First stop band of a dielectric stack of five layers

An infinite stack of period 1 has thicknesses d = 0.35, 0.25, 0.25, 0.05 and 0.1 and permittivities ε = 6, 1, 6, 2.25 and 2. Let ν be the period over the vacuum wavelength, and λ = (2πν)². At normal incidence −(p u′)′ = λ w u, with p = 1 and w = ε. Bound the edges ν₁ and ν₂ of the first gap.

Bounds are rounded outwards (lower ones down, upper ones up). Percentages come from the printed numbers, and those after “at least” are rounded down.

The edges are the two lowest antiperiodic eigenvalues λⱼ = 1/xⱼ, and by Hadamard's theorem the period's transfer matrix has (2 + tr T)/4 = Π(1 − λxⱼ). A layer with r = d/p, m = wd and φ² = λrm multiplies (u, pu′) by [[cos φ, r sin φ/φ], [−λm sin φ/φ, cos φ]]. The running product T is a power series with exact rational coefficients, shown here cut short and rounded:

through layer | r | m | T₁₁ | T₁₂ | T₂₁ | T₂₂
1 | 0.35 | 2.1 | 1 − 0.3675λ + 0.022509λ² | 0.35 − 0.042875λ | −2.1λ + 0.25725λ² | 1 − 0.3675λ + 0.022509λ²
2 | 0.25 | 0.25 | 1 − 0.92375λ + 0.10394λ² | 0.6 − 0.14829λ | −2.35λ + 0.41735λ² | 1 − 0.48625λ + 0.045787λ²
3 | 0.25 | 1.5 | 1 − 1.6988λ + 0.42406λ² | 0.85 − 0.39798λ | −3.85λ + 2.3374λ² | 1 − 1.5738λ + 0.42151λ²
4 | 0.05 | 0.1125 | 1 − 1.8941λ + 0.54588λ² | 0.9 − 0.47910λ | −3.9625λ + 2.5394λ² | 1 − 1.6722λ + 0.47080λ²
5 | 0.1 | 0.2 | 1 − 2.3003λ + 0.82010λ² | 1 − 0.65566λ | −4.1625λ + 2.9585λ² | 1 − 1.8622λ + 0.58395λ²

The full, unrounded product has
(2 + tr T)/4 ≈ 1 − 1.040625 λ + 0.3510143 λ² − 0.04551177 λ³ + 0.003107208 λ⁴ − 0.0001308352 λ⁵ + …

The xⱼ are the Green's operator's eigenvalues, all positive, and Newton's identities give its traces sₙ = Σ xⱼⁿ:
s₁ = Σr Σm/4 = 1×4.1625/4 = 1.040625
s₂ ≈ 1.040625 s₁ − 0.3510143 × 2 ≈ 0.3808718
s₃ ≈ 1.040625 s₂ − 0.3510143 s₁ + 0.04551177 × 3 ≈ 0.1676058
s₄ ≈ 1.040625 s₃ − 0.3510143 s₂ + 0.04551177 s₁ − 0.003107208 × 4 ≈ 0.07565519
s₅ ≈ 1.040625 s₄ − 0.3510143 s₃ + 0.04551177 s₂ − 0.003107208 s₁ + 0.0001308352 × 5 ≈ 0.03465154

Since x₁ ≤ s₁, ν₁ ≥ 0.156 (Lyapunov, Krein). The ratio sₙ/sₙ₋₁ bounds x₁ from below, being a weighted mean of the xⱼ. Likewise the roots of (s₃ − xs₂)(s₅ − xs₄) = (s₄ − xs₃)² are Ritz values, and bound x₁ and x₂ from below. From these s₂ to s₅, x² − 0.715609x + 0.116273 ≈ 0, so x₁ ≥ 0.46620 and x₂ ≥ 0.249. Each leaves less of s₅ for the other: x₁⁵ + x₂⁵ ≤ s₅, with x₂ ≤ x₁, gives x₁ ≤ 0.50759 and x₂ ≤ 0.418. The exact traces confirm all four. Without rounding, in terms of ν = 1/(2π√x), and ending at other traces, against a true gap of about 0.032751 (uncertified, from the roots of 2 + tr T):

last trace | ν₁ | ν₂ | share of the gap proved
1 | ≥ 0.156 | ≥ 0.220 | none
2 | [0.202, 0.264] | ≥ 0.240 | none
3 | [0.214, 0.240] | ≥ 0.241 | 3.05%
4 | [0.219, 0.237] | [0.243, 0.683] | 18.3%
5 | [0.2233, 0.2331] | [0.246, 0.319] | 39.4%
6 | [0.2270, 0.2292] | [0.255, 0.268] | 78.8%
7 | [0.22789, 0.22813] | [0.2598, 0.2615] | 96.7%
8 | [0.227987, 0.228010] | [0.26062, 0.26085] | 99.6%
9 | [0.2279960, 0.2279982] | [0.260732, 0.260761] | 99.9%

Nine traces take 24 ms and forbid 0.2279982 < ν < 0.260732, a band 13% as wide as its central frequency. By their upper bounds, the two edges supply at least 46% and 35% of s₁, and 69% and 30% of s₃. The travel time is Σ√(rm) ≈ 0.857 + 0.250 + 0.612 + 0.0750 + 0.141, so Bragg's condition gives ν ≈ 0.258, inside the gap.